Mean-field theory and entanglement in the transverse-field Ising model on two triangles that share a side

Each site has a spin ½ with Pauli matrices X, Y, Z, and a string is a product of these. Is the lowest energy of a product of single-site states also a lower bound on the lowest eigenvalue E₀?
  (a) H = Z₁Z₂ + 2Z₁Z₃ + Z₂Z₃ + Z₂Z₄ + 2Z₃Z₄ − 5X₁ − X₂ − X₃ − 5X₄
  (b) H = Z₁Z₂ + Z₁Z₃ + Z₂Z₃ + Z₂Z₄ + Z₃Z₄ − 2X₁ − 2X₂ − 2X₃ − 2X₄

Bounds are rounded outwards (lower ones down, upper ones up). Percentages come from the rounded numbers as printed.

(a) Such a product, with Bloch vectors (xᵢ, yᵢ, zᵢ), has the energy E = z₁z₂ + 2z₁z₃ + z₂z₃ + z₂z₄ + 2z₃z₄ − 5x₁ − x₂ − x₃ − 5x₄. Each vector has length at most 1, so with one Lagrange multiplier for each site,
  L = (11/2)(x₁² + z₁²) + (3/2)(x₂² + z₂²) + 2(x₃² + z₃²) + (11/2)(x₄² + z₄²) ≤ 29/2,
and completing the squares gives
  2E + L + 677/66 = (1/2)(2x₃ − 1)² + (1/6)(3x₂ − 2)² + (1/22)(11x₁ − 10)² + (1/22)(11x₄ − 10)² + (1/22)(11z₁ + 2z₂ + 4z₃)² + (1/22)(2z₂ + 4z₃ + 11z₄)² + (3/22)(z₂ + 2z₃)² + z₂².
So every product of single-site states, and every mixture of them, has E ≥ −(29/2 + 677/66)/2 = −817/66 ≥ −12.3788.

Now allow entanglement, and start from the state with X₁ = X₂ = X₃ = X₄ = 1. With c = cos θ and s = sin θ, U = exp(iθG/2) has U†PU = cP + i·sPG if P anticommutes with G. Apply U in turn for
  G = Z₃Y₄, c₁ = 24/25, s₁ = −7/25
  G = Y₁Z₃, c₂ = 24/25, s₂ = −7/25
  G = Z₂Y₃, c₃ = 24/25, s₃ = −7/25
Only products of the fixed strings have nonzero means in the starting state, so ⟨Z₁Z₂⟩ = ⟨Z₂Z₄⟩ = 0, ⟨Z₁Z₃⟩ = s₂c₃ = −168/625, ⟨Z₂Z₃⟩ = c₁c₂s₃ = −4032/15625, ⟨Z₃Z₄⟩ = s₁c₃ = −168/625, ⟨X₁⟩ = c₂ = 24/25, ⟨X₂⟩ = c₃ = 24/25, ⟨X₃⟩ = c₁c₂c₃ = 13824/15625, ⟨X₄⟩ = c₁ = 24/25. This gives ⟨H⟩ = 2·(−168/625) − 4032/15625 + 2·(−168/625) − 5·(24/25) − 24/25 − 13824/15625 − 5·(24/25) ≤ −12.7779. That is 3.2% deeper than the bound on products. So mean-field theory gives no lower bound, and every ground state is entangled.

On any set of mutually anticommuting strings P, Σ⟨P⟩² ≤ 1, because the operator Σ⟨P⟩P has the mean Σ⟨P⟩² and squares to that same number. These inequalities can be added with weights. The weighted sets
  2 × {Z₁Z₂, X₁}
  4 × {Z₁Z₃, X₁}
  1 × {Z₂Z₃, X₂}
  1 × {Z₂Z₃, X₃}
  2 × {Z₂Z₄, X₄}
  4 × {Z₃Z₄, X₄}
add up to 2⟨Z₁Z₂⟩² + 4⟨Z₁Z₃⟩² + 2⟨Z₂Z₃⟩² + 2⟨Z₂Z₄⟩² + 4⟨Z₃Z₄⟩² + 6⟨X₁⟩² + ⟨X₂⟩² + ⟨X₃⟩² + 6⟨X₄⟩² ≤ 14. By Cauchy–Schwarz, with each squared coupling divided by its coefficient in that sum,
  ⟨H⟩² ≤ 14·(1/2 + 4/4 + 1/2 + 1/2 + 4/4 + 25/6 + 1 + 1 + 25/6) = 581/3,
so all states have ⟨H⟩ ≥ −13.9165.

Hence −13.9165 ≤ E₀ ≤ −12.7779, a gap of 8.9% of the trial energy's depth below the spectrum's mean (at 0). Numerically (uncertified) E₀ ≈ −12.8145, so the lower bound has 97% of the slack.

(b) Here E = z₁z₂ + z₁z₃ + z₂z₃ + z₂z₄ + z₃z₄ − 2x₁ − 2x₂ − 2x₃ − 2x₄. With
  L = 2(x₁² + z₁²) + 2(x₂² + z₂²) + 2(x₃² + z₃²) + 2(x₄² + z₄²) ≤ 8,
we have
  2E + L + 8 = 2(x₁ − 1)² + 2(x₂ − 1)² + 2(x₃ − 1)² + 2(x₄ − 1)² + (1/2)(2z₁ + z₂ + z₃)² + (1/2)(z₂ + z₃ + 2z₄)² + z₂² + z₃².
So every product of single-site states has E ≥ −(8 + 8)/2 = −8.

Now allow entanglement, and start from the state with X₁ = X₂ = X₃ = X₄ = 1. Apply U in turn for
  G = Z₃Y₄, c₁ = 24/25, s₁ = −7/25
  G = Y₁Z₃, c₂ = 24/25, s₂ = −7/25
  G = Y₁Z₂, c₃ = 24/25, s₃ = −7/25
  G = Z₂Y₄, c₄ = 24/25, s₄ = −7/25
Then ⟨Z₁Z₂⟩ = c₂s₃ = −168/625, ⟨Z₁Z₃⟩ = s₂c₃ = −168/625, ⟨Z₂Z₃⟩ = 0, ⟨Z₂Z₄⟩ = c₁s₄ = −168/625, ⟨Z₃Z₄⟩ = s₁c₄ = −168/625, ⟨X₁⟩ = c₂c₃ = 576/625, ⟨X₂⟩ = c₃c₄ = 576/625, ⟨X₃⟩ = c₁c₂ = 576/625, ⟨X₄⟩ = c₁c₄ = 576/625. This gives ⟨H⟩ = −168/625 − 168/625 − 168/625 − 168/625 − 2·(576/625) − 2·(576/625) − 2·(576/625) − 2·(576/625) = −8.448. That is 5.6% deeper than the bound on products, so the ground state is entangled.

The weighted sets
  4 × {Z₁Z₂, X₁}
  1 × {Z₁Z₃, X₁}
  3 × {Z₁Z₃, X₃}
  4 × {Z₂Z₃, X₂}
  1 × {Z₂Z₄, X₂}
  3 × {Z₂Z₄, X₄}
  2 × {Z₃Z₄, X₃}
  2 × {Z₃Z₄, X₄}
add up to 4⟨Z₁Z₂⟩² + 4⟨Z₁Z₃⟩² + 4⟨Z₂Z₃⟩² + 4⟨Z₂Z₄⟩² + 4⟨Z₃Z₄⟩² + 5⟨X₁⟩² + 5⟨X₂⟩² + 5⟨X₃⟩² + 5⟨X₄⟩² ≤ 20. By Cauchy–Schwarz,
  ⟨H⟩² ≤ 20·(1/4 + 1/4 + 1/4 + 1/4 + 1/4 + 4/5 + 4/5 + 4/5 + 4/5) = 89,
so all states have ⟨H⟩ ≥ −√89 ≥ −9.4340.

Hence −9.4340 ≤ E₀ ≤ −8.448, a gap of 12% of the trial energy's depth below the spectrum's mean (at 0). Numerically E₀ ≈ −8.4903, so the lower bound has 96% of the slack.